LiHe₂⁶⁺ as an isosceles triangle with an apex of 75°, lowest π state: a lower bound from the local energy of a combination of Slater functions

An electron moves around these fixed nuclei, with positions (x, y, z) in bohr:
  1: charge 3 at (−0.47, 0, 0)
  2: charge 2 at (0.8, 0.97, 0)
  3: charge 2 at (0.8, −0.97, 0)
E is the lowest level that is odd in z. In atomic units, without the constant repulsion between the nuclei, H = −∇²/2 + V, where V is the sum over the nuclei of −(charge)/(distance from the nucleus). The lowest such state is χ = z times a positive function, as it has no nodes beyond those that its symmetry forces. Since ∇²χ = 0, ∇²(χf) = χΔf, where Δf = ∇²f + 2∇χ·∇f/χ.
A variational calculation with many Gaussians gives E ≈ −3.3903 (computed). The task is to prove a lower bound without a basis set.

Terms that are alike share a coefficient, and are written as sums:
  Σ is over all the nuclei
  Σ_A is over nucleus 1
  Σ_B is over nuclei 2 and 3
  Σ_K is over the pairs (1, 2) and (1, 3), 1.6 apart
  Σ_L is over the pair (2, 3), 1.9 apart
  Σ_T is over the triple (1, 2, 3)
Inside a sum, a, b and d are the electron's distances from the first, second and third nucleus. So |∇a| = 1 and Δa = 4/a, and c = ∇a·∇b is the cosine of the angle between the directions to the two nuclei. Also r² = x² + y² + z².

For a positive function P, which may have cusps but no kink across a surface, the local energy of φ = χP is
  W = Hφ/φ = V − ΔP/(2P).
For any state ψ of this symmetry, integration by parts gives ⟨ψ|H − W|ψ⟩ = ∫|∇ψ − ψ∇φ/φ|²/2 ≥ 0, so E ≥ inf W (Barta's inequality). If P is a linear combination of fixed functions, W ≥ a given bound is one linear constraint on the coefficients for each point, so the best bound comes from linear programs, and needs no integrals. Only a few constraints are active. Adding a multiple of f to P changes W at the rate ((V − W)f − Δf/2)/P. The sum of these rates, weighted by the active constraints' Lagrange multipliers, is the rate at which the best bound starts to change, so it gives the coefficient's sign. The exception is an f that outgrows P far away, as a negative coefficient would then make P negative. Limits are for ε → 0⁺. Where W diverges, the constraint is that its leading coefficient is not negative, and the rates are those of that coefficient. The rates use the printed coefficients. Multipliers and optimized values are only computed. The multipliers add up to 1, apart from those where W diverges, and negligible ones are left out. “Proved” means that P > 0 and W ≥ the bound were verified for all configurations by interval arithmetic on boxes, with 1/r as a coordinate far away, and with each pole bounded through its coefficient. Proved bounds are rounded down, and the gaps and their percentages come from the bounds and E as printed.

Far away, W tends to −k²/2 if P falls off as exp(−kr), so the bound can only approach E if k ≤ √(−2E) ≈ 2.60. Start with equal orbitals on all the nuclei, P = Σ(exp(−2.4a)). At a nucleus, W has a pole with coefficient 4.8/P minus the charge. For one nucleus of each kind:
  nucleus 1: P ≈ 1.043, coefficient 1.602
  nucleus 2: P ≈ 1.031, coefficient 2.656
No pole is negative, and E ≥ −5.16 is proved, which leaves a gap of 1.8 to the computed E. W is lowest at (0.4, 0, 0), 0.87 from nucleus 1, which is constraint (1).

Each new term comes from a scan of simple ones, with exponents and constants sized from the variational calculation. Every candidate in turn is added, with all the coefficients roughly optimized, and is set aside if that fails or makes them very large. One of the rest is picked by how close its bound comes to the computed E, with a penalty for a long formula. The other candidates shown are sampled afterwards, favouring those that gain, but leaving out any that beat it or nearly tie. Pairs of the candidates shown are tried too, though some may be skipped. A pair is kept only if it looks clearly better than those tried that include the term picked and have no tiny coefficient. The search also tries dropping a term that it added earlier. These tries are reported only when they are adopted.

Round 1. About 80 candidates are tried for a term βf, including these:
  f = Σ_L(ab exp(−3a − 3b)), Δf = Σ_L((4a/b + 4b/a − 6a(3 + c) − 6b(3 + c) + 2c + 18ab(1 + c)) exp(−3a − 3b)).
  f = Σ_K(exp(−2a − 2b)), Δf = Σ_K((−8/a − 8/b + 8 + 8c) exp(−2a − 2b)).
  f = Σ_T(exp(−0.8a − 0.8b − 0.8d)).
  f = r² exp(−2.4√(1 + r²)), Δf = (10 + 5.76r⁴/(1 + r²) + 2.4r⁴/((1 + r²)√(1 + r²)) − 21.6r²/√(1 + r²)) exp(−2.4√(1 + r²)). It outgrows P far away, so β ≥ 0.
  f = z² exp(−2.4√(1 + r²))/(1 + r²), Δf = (6/(1 + r²) − 21.6z²/((1 + r²)√(1 + r²)) − 18z²/(1 + r²)² + 5.76r²z²/(1 + r²)² + 12r²z²/((1 + r²)²√(1 + r²)) + 8r²z²/(1 + r²)³) exp(−2.4√(1 + r²)).
  f = x² exp(−2.4√(1 + r²))/(1 + r²), Δf = (2/(1 + r²) − 21.6x²/((1 + r²)√(1 + r²)) − 18x²/(1 + r²)² + 5.76r²x²/(1 + r²)² + 12r²x²/((1 + r²)²√(1 + r²)) + 8r²x²/(1 + r²)³) exp(−2.4√(1 + r²)).
  f = exp(−4√(3 + r²)), Δf = (16r²/(3 + r²) + 4r²/((3 + r²)√(3 + r²)) − 20/√(3 + r²)) exp(−4√(3 + r²)).
With all the coefficients optimized again:
  f | rate at (1) | best β | bound
  Σ_L(ab exp(−3a − 3b)) | 0.038 | 57 | −4.50
  Σ_K(exp(−2a − 2b)) | 0.58 | 3.2 | −4.50
  Σ_T(exp(−0.8a − 0.8b − 0.8d)) | 0.90 | 7.7 | −3.86
  r² exp(−2.4√(1 + r²)) | −1.0 | no gain (meaning under about 1% of what is left to gain)
  z² exp(−2.4√(1 + r²))/(1 + r²) | −0.68 | −0.51 | −4.88
  x² exp(−2.4√(1 + r²))/(1 + r²) | 0.28 | 1.3 | −5.01
  exp(−4√(3 + r²)) | 0.0088 | 250 | −4.05
Keep Σ_T(exp(−0.8a − 0.8b − 0.8d)), so that P = Σ(exp(−2.4a)) + β Σ_T(exp(−0.8a − 0.8b − 0.8d)).
With β = 7, E ≥ −3.87 is proved, which leaves a gap of 0.48.
At the optimum, the active constraint is:
  (1) (−0.35, 0.73, 0), 0.74 from nucleus 1: multiplier 1

Round 2. About 80 candidates are tried for a term γf, including these:
  f = Σ_L(exp(−2.4b)/(3 + a) + exp(−2.4a)/(3 + b)), Δf = Σ_L((−9.6/(a(3 + b)) + 5.76/(3 + b) − 4/(b(3 + b)²) + 4.8c/(3 + b)² + 2/(3 + b)³) exp(−2.4a) + (−9.6/(b(3 + a)) + 5.76/(3 + a) − 4/(a(3 + a)²) + 4.8c/(3 + a)² + 2/(3 + a)³) exp(−2.4b)).
  f = Σ_L(b exp(−2.4a) + a exp(−2.4b)), Δf = Σ_L((4/b − 9.6b/a + 5.76b − 4.8c) exp(−2.4a) + (4/a − 9.6a/b + 5.76a − 4.8c) exp(−2.4b)). It outgrows P far away, so γ ≥ 0.
  f = x exp(−2.4√(1 + r²))/(1 + r²), Δf = (−16.8x/((1 + r²)√(1 + r²)) − 14x/(1 + r²)² + 5.76r²x/(1 + r²)² + 12r²x/((1 + r²)²√(1 + r²)) + 8r²x/(1 + r²)³) exp(−2.4√(1 + r²)).
  f = Σ_K((a² − b²) exp(−4a)), Δf = Σ_K((−32a + 16b²/a + 16a² − 16b² + 16bc) exp(−4a)).
  f = Σ_K(exp(−2.4a)/(3 + b)), Δf = Σ_K((−9.6/(a(3 + b)) + 5.76/(3 + b) − 4/(b(3 + b)²) + 4.8c/(3 + b)² + 2/(3 + b)³) exp(−2.4a)).
  f = Σ_T((a + b + d) exp(−0.8a − 0.8b − 0.8d)). It outgrows P far away, so γ ≥ 0.
  f = Σ_A(a² exp(−2.4a)), Δf = Σ_A((10 − 19.2a + 5.76a²) exp(−2.4a)). It outgrows P far away, so γ ≥ 0.
With all the coefficients optimized again:
  f | rate at (1) | best γ | bound
  Σ_L(exp(−2.4b)/(3 + a) + exp(−2.4a)/(3 + b)) | −0.048 | −4.3 | −3.68
  Σ_L(b exp(−2.4a) + a exp(−2.4b)) | −0.46 | no gain
  x exp(−2.4√(1 + r²))/(1 + r²) | −0.072 | −3.1 | −3.71
  Σ_K((a² − b²) exp(−4a)) | 0.35 | 0.040 | −3.85
  Σ_K(exp(−2.4a)/(3 + b)) | 0.13 | 22 | −3.71
  Σ_T((a + b + d) exp(−0.8a − 0.8b − 0.8d)) | −0.14 | no gain
  Σ_A(a² exp(−2.4a)) | −0.33 | no gain
Keep Σ_L(exp(−2.4b)/(3 + a) + exp(−2.4a)/(3 + b)), so that P = Σ(exp(−2.4a)) + β Σ_T(exp(−0.8a − 0.8b − 0.8d)) + γ Σ_L(exp(−2.4b)/(3 + a) + exp(−2.4a)/(3 + b)).
With γ = −4.3 and β = 7, E ≥ −3.69 is proved, which leaves a gap of 0.30.

Round 3. So far k = 2.4. Try other values in P = Σ(exp(−ka)) + β Σ_T(exp(−ka/3 − kb/3 − kd/3)) + γ Σ_L(exp(−kb)/(3 + a) + exp(−ka)/(3 + b)), with k/3 rounded up to two digits, optimizing the coefficients for each:
  k = 1.8: −4.559
  k = 2: −4.077
  k = 2.2: −3.750
  k = 2.4: −3.684
  k = 2.6: −3.819
So k stays at 2.4.

Round 4. About 80 candidates are tried for a term δf, including these:
  f = Σ_B(exp(−2.4a)/(1 + a)), Δf = Σ_B((−9.6/(a(1 + a)) + 5.76/(1 + a) − 4/(a(1 + a)²) + 4.8/(1 + a)² + 2/(1 + a)³) exp(−2.4a)).
  f = Σ_K(ab exp(−2a − 2b)), Δf = Σ_K((4a/b + 4b/a − 12a − 12b + 2c + 8ab − 4ac − 4bc + 8abc) exp(−2a − 2b)).
  f = x exp(−2.4√(3 + r²))/(3 + r²), Δf = (−16.8x/((3 + r²)√(3 + r²)) − 14x/(3 + r²)² + 5.76r²x/(3 + r²)² + 12r²x/((3 + r²)²√(3 + r²)) + 8r²x/(3 + r²)³) exp(−2.4√(3 + r²)).
  f = Σ_B(a² exp(−4a)), Δf = Σ_B((10 − 32a + 16a²) exp(−4a)).
  f = Σ_K((a + b) exp(−1.2a − 1.2b)), Δf = Σ_K((4/a − 4.8(a + b)/a + 4/b − 4.8(a + b)/b − 4.8(1 + c) + 2.88(1 + c)(a + b)) exp(−1.2a − 1.2b)). It outgrows P far away, so δ ≥ 0.
With all the coefficients optimized again:
  f | best δ | bound
  Σ_B(exp(−2.4a)/(1 + a)) | 0.31 | −3.678
  Σ_K(ab exp(−2a − 2b)) | 1.6 | −3.568
  x exp(−2.4√(3 + r²))/(3 + r²) | −52 | −3.556
  Σ_B(a² exp(−4a)) | −0.37 | −3.679
  Σ_K((a + b) exp(−1.2a − 1.2b)) | 0.079 | −3.673
Keep x exp(−2.4√(3 + r²))/(3 + r²), so that P = Σ(exp(−2.4a)) + β Σ_T(exp(−0.8a − 0.8b − 0.8d)) + γ Σ_L(exp(−2.4b)/(3 + a) + exp(−2.4a)/(3 + b)) + δx exp(−2.4√(3 + r²))/(3 + r²).
With δ = −50, γ = −4 and β = 9, E ≥ −3.56 is proved, which leaves a gap of 0.17.
At the optimum, the active constraints are:
  (1) (−0.1, 1.2, 0), 0.93 from nucleus 2: multiplier 0.81
  (2) (0.6, 0, 1.4), 1.7 from nuclei 2 and 3: multiplier 0.1
  (3) (−0.4, 0.44, 0), 0.45 from nucleus 1: multiplier 0.09

Round 5. About 80 candidates are tried for a term ηf, including these:
  f = Σ_L(b exp(−2.4a) + a exp(−2.4b)). It outgrows P far away, so η ≥ 0.
  f = Σ_B(a exp(−6a)), Δf = Σ_B((4/a − 36 + 36a) exp(−6a)).
  f = Σ_K(exp(−0.48a − 1.92b)), Δf = Σ_K((−1.92/a − 7.68/b + 0.2304(17 + 8c)) exp(−0.48a − 1.92b)).
  f = Σ_L((a − b)² exp(−1.2a − 1.2b)), Δf = Σ_L((8(a − b)/a − 4.8(a − b)²/a − 8(a − b)/b − 4.8(a − b)²/b + 4(1 − c) + 2.88(1 + c)(a − b)²) exp(−1.2a − 1.2b)).
  f = Σ_K((a − b)² exp(−1.2a − 1.2b)), Δf = Σ_K((8(a − b)/a − 4.8(a − b)²/a − 8(a − b)/b − 4.8(a − b)²/b + 4(1 − c) + 2.88(1 + c)(a − b)²) exp(−1.2a − 1.2b)).
With all the coefficients optimized again:
  f | rates at (1), (2), (3) | weighted sum | best η | bound
  Σ_L(b exp(−2.4a) + a exp(−2.4b)) | 0.52, −0.30, −0.56 | 0.34 | 0.072 | −3.541
  Σ_B(a exp(−6a)) | −0.030, −0.0073, −0.0065 | −0.026 | −0.73 | −3.541
  Σ_K(exp(−0.48a − 1.92b)) | 0.29, −0.043, −0.26 | 0.21 | 0.27 | −3.516
  Σ_L((a − b)² exp(−1.2a − 1.2b)) | 0.11, −0.15, −0.055 | 0.069 | 0.35 | −3.535
  Σ_K((a − b)² exp(−1.2a − 1.2b)) | −0.38, −0.19, 0.75 | −0.26 | −0.21 | −3.492
Keep Σ_K((a − b)² exp(−1.2a − 1.2b)), so that P = Σ(exp(−2.4a)) + β Σ_T(exp(−0.8a − 0.8b − 0.8d)) + γ Σ_L(exp(−2.4b)/(3 + a) + exp(−2.4a)/(3 + b)) + δx exp(−2.4√(3 + r²))/(3 + r²) + η Σ_K((a − b)² exp(−1.2a − 1.2b)).
With η = −0.21, δ = −23, γ = −3.7 and β = 5.75, E ≥ −3.495 is proved, which leaves a gap of 0.10.

In all, P = Σ(exp(−2.4a)) + 5.75 Σ_T(exp(−0.8a − 0.8b − 0.8d)) − 3.7 Σ_L(exp(−2.4b)/(3 + a) + exp(−2.4a)/(3 + b)) − 23x exp(−2.4√(3 + r²))/(3 + r²) − 0.21 Σ_K((a − b)² exp(−1.2a − 1.2b))
gives E ≥ −3.495. The gap is 3.1% of the binding energy, −E.